Chiral 3-state clock chain, with J₁, J₂, J₃, D₁ and D₂

An infinite chain has angles φ that are multiples of 120°. The energy is the sum over i of w = J₁·2cos(φᵢ − φᵢ₋₁) + J₂·2cos(φᵢ − φᵢ₋₂) + J₃·2cos(φᵢ − φᵢ₋₃) + D₁·2cos(φᵢ − φᵢ₋₁ − 120°) + D₂·2cos(φᵢ − φᵢ₋₂ − 120°). Bound the least energy per site, E₀, over all sequences, for (J₁, J₂, J₃, D₁, D₂) = (1, 1, 2, −2, 1), (6, 5, 6, 5, −5) and (9, −9, 4, 7, −2).

Only the turns φᵢ − φᵢ₋₁ matter. Write each as a digit, in units of 120°. A sequence is a walk v → v′ on 9 states, the last two symbols, and w(x) is the cost of appending x. For any function u, u(v′) − u(v) telescopes, so E₀ ≥ min [w + u(v′) − u(v)] over all steps. Any cycle's mean cost is an upper bound, and the best u reaches the minimum mean cycle.

For (1, 1, 2, −2, 1), no step is cheaper than appending 1 to 01, so E₀ ≥ −1 − 1 − 2 − 4 − 1 = −9. Howard's policy iteration chooses one step p from each state, at first the cheapest. It keeps the best cycle, reroutes the states that miss it, and solves u(v) = w − (cycle mean) + u(v′) along p. The next round takes the steps of least w + u(v′). The table gives each round's p, after rerouting, and its u.

v | w(0) | w(1) | w(2) | p₁ | u₁ | p₂ | u₂ | p₃ | u₃
00 | 9 | −6 | −3 | 1 | −9 | 1 | −5 | 1 | −5
01 | 3 | −9 | 6 | 1 | −6 | 1 | −4 | 1 | −4
02 | 0 | 0 | 0 | 2 | −6 | 2 | 0 | 2 | 0
10 | 3 | −6 | 3 | 1 | −9 | 1 | −5 | 1 | −5
11 | 3 | −3 | 0 | 1 | 0 | 2 | 0 | 2 | 0
12 | 6 | −6 | 0 | 1 | −9 | 1 | −5 | 1 | −5
20 | 3 | 0 | −3 | 2 | −6 | 2 | 2 | 1 | 1
21 | 9 | −9 | 0 | 1 | −6 | 1 | −4 | 1 | −4
22 | 0 | −6 | 6 | 1 | −9 | 1 | −5 | 1 | −5

Gaps are relative to the full range of the energy per site, from the minimum to the maximum mean cycle, 14.
Round 1: repeating (1) gives E₀ ≤ −3. The worst step, 11 → 12, gives E₀ ≥ −9, a gap of 43%.
Round 2: repeating (211) gives E₀ ≤ −5. The worst step, 20 → 01, gives E₀ ≥ −4 − 2 = −6, a gap of 7.1%.
Round 3: repeating (211) gives E₀ ≤ −5. Take u = u₃. Then no excess Δ = w + u(v′) − u(v) + 5 is negative:

v | u | Δ(0) | Δ(1) | Δ(2)
00 | −5 | 14 | 0 | 7
01 | −4 | 7 | 0 | 10
02 | 0 | 6 | 1 | 0
10 | −5 | 8 | 0 | 13
11 | 0 | 3 | 2 | 0
12 | −5 | 17 | 0 | 5
20 | 1 | 2 | 0 | 1
21 | −4 | 13 | 0 | 4
22 | −5 | 11 | 0 | 11

Δ vanishes along 12 → 21 → 11 → 12, which repeats (112), so E₀ = J₂ + D₁ − J₁ − J₃ − D₂ = −5. No other cycle ties. A cheapest fault, …(112) 1112 (112)…, pays 2 on 11 → 11. Now vary J₂ alone. As E₀ is concave, certificates at the crossings and limits (not shown) prove the whole table.

a ground state | E₀ | range
(12) | 2J₂ − 5 | J₂ ≤ −1
(112) | J₂ − 6 | −1 ≤ J₂ ≤ 3/2
(011) | −3 − J₂ | J₂ ≥ 3/2

For (6, 5, 6, 5, −5), no step is cheaper than appending 2 to 02, so E₀ ≥ −6 − 5 − 6 − 5 − 10 = −32.

v | w(0) | w(1) | w(2) | p₁ | u₁ | p₂ | u₂ | p₃ | u₃ | p₄ | u₄
00 | 34 | −17 | −17 | 1 | −3/2 | 1 | −3/2 | 2 | −1 | 2 | −1
01 | −14 | −2 | 16 | 0 | 0 | 0 | 0 | 0 | 19 | 0 | 19
02 | 1 | 31 | −32 | 0 | 33 | 2 | 33/2 | 2 | 0 | 2 | 0
10 | 16 | −17 | 1 | 1 | −3/2 | 1 | −3/2 | 2 | 17 | 2 | 17
11 | −14 | 16 | −2 | 0 | 0 | 0 | 0 | 2 | 14 | 2 | 14
12 | 19 | 13 | −32 | 2 | 33/2 | 2 | 33/2 | 2 | 0 | 2 | 0
20 | 16 | 1 | −17 | 1 | 33/2 | 1 | 33/2 | 2 | −1 | 2 | −1
21 | 4 | −2 | −2 | 1 | 27/2 | 1 | 27/2 | 1 | 28 | 2 | 14
22 | 1 | 13 | −14 | 0 | 33 | 0 | 33 | 0 | 16 | 0 | 16

Gaps are relative to the full range, 50.
Round 1: repeating (01) gives E₀ ≤ −31/2. The worst step, 02 → 22, gives E₀ ≥ −32 + 33 − 33 = −32, a gap of 33%.
Round 2: repeating (01) gives E₀ ≤ −31/2. The worst step, 20 → 02, gives E₀ ≥ −17 + 33/2 − 33/2 = −17, a gap of 3.0%.
Round 3: repeating (202) gives E₀ ≤ −16. The worst step, 21 → 12, gives E₀ ≥ −2 − 28 = −30, a gap of 28%.
Round 4: repeating (202) gives E₀ ≤ −16. Take u = u₄. Then no excess Δ = w + u(v′) − u(v) + 16 is negative:

v | u | Δ(0) | Δ(1) | Δ(2)
00 | −1 | 50 | 19 | 0
01 | 19 | 0 | 9 | 13
02 | 0 | 16 | 61 | 0
10 | 17 | 14 | 1 | 0
11 | 14 | 5 | 32 | 0
12 | 0 | 34 | 43 | 0
20 | −1 | 32 | 37 | 0
21 | 14 | 23 | 14 | 0
22 | 16 | 0 | 27 | 2

Δ vanishes along 22 → 20 → 02 → 22, which repeats (022), so E₀ = −J₂ − J₃ − D₁ = −16. No other cycle ties. A cheapest fault, …(022) 2 (022)…, pays 2 on 22 → 22. Now vary D₁ alone.

a ground state | E₀ | range
(1) | 6 + 2D₁ | D₁ ≤ −22
(011) | D₁ − 16 | −22 ≤ D₁ ≤ −4
(01) | (D₁ − 36)/2 | −4 ≤ D₁ ≤ 14/3
(022) | −11 − D₁ | D₁ ≥ 14/3

For (9, −9, 4, 7, −2), no step is cheaper than appending 2 to 11, so E₀ ≥ −9 − 18 − 4 − 7 + 2 = −36.

v | w(0) | w(1) | w(2) | p₁ | u₁ | p₂ | u₂
00 | 3 | 6 | −9 | 2 | 27 | 2 | 27
01 | 12 | 12 | −24 | 2 | 3/2 | 2 | 3/2
02 | 18 | −3 | −15 | 2 | 21/2 | 2 | 21/2
10 | −9 | 6 | 3 | 0 | 87/2 | 1 | 33
11 | 12 | 24 | −36 | 2 | −21/2 | 2 | −21/2
12 | 30 | −15 | −15 | 1 | 0 | 1 | 0
20 | −9 | 18 | −9 | 0 | 87/2 | 2 | 27
21 | 24 | 12 | −36 | 2 | −21/2 | 2 | −21/2
22 | 18 | −15 | −3 | 1 | 0 | 1 | 0

Gaps are relative to the full range, 99/2.
Round 1: repeating (12) gives E₀ ≤ −51/2. The worst step, 20 → 02, gives E₀ ≥ −9 + 21/2 − 87/2 = −42, a gap of 33%.
Round 2: repeating (12) gives E₀ ≤ −51/2. Take u = u₂. Then no excess Δ = w + u(v′) − u(v) + 51/2 is negative:

v | u | Δ(0) | Δ(1) | Δ(2)
00 | 27 | 57/2 | 6 | 0
01 | 3/2 | 69 | 51/2 | 0
02 | 21/2 | 60 | 3/2 | 0
10 | 33 | 21/2 | 0 | 6
11 | −21/2 | 81 | 99/2 | 0
12 | 0 | 165/2 | 0 | 21/2
20 | 27 | 33/2 | 18 | 0
21 | −21/2 | 93 | 75/2 | 0
22 | 0 | 141/2 | 0 | 45/2

Δ vanishes along 12 → 21 → 12, which repeats (12), so E₀ = (4J₂ + D₁ − 2J₁ − 2J₃ − 2D₂)/2 = −51/2. No other cycle ties. A cheapest fault, …(12) 212 (12)…, pays 21/2 on 12 → 22. Now vary D₁ alone.

a ground state | E₀ | range
(1) | 10 + 2D₁ | D₁ ≤ −30
(112) | D₁ − 20 | −30 ≤ D₁ ≤ −18
(12) | (D₁ − 58)/2 | −18 ≤ D₁ ≤ 14
(122) | −22 | 14 ≤ D₁ ≤ 101/4
(0022) | (13 − 4D₁)/4 | D₁ ≥ 101/4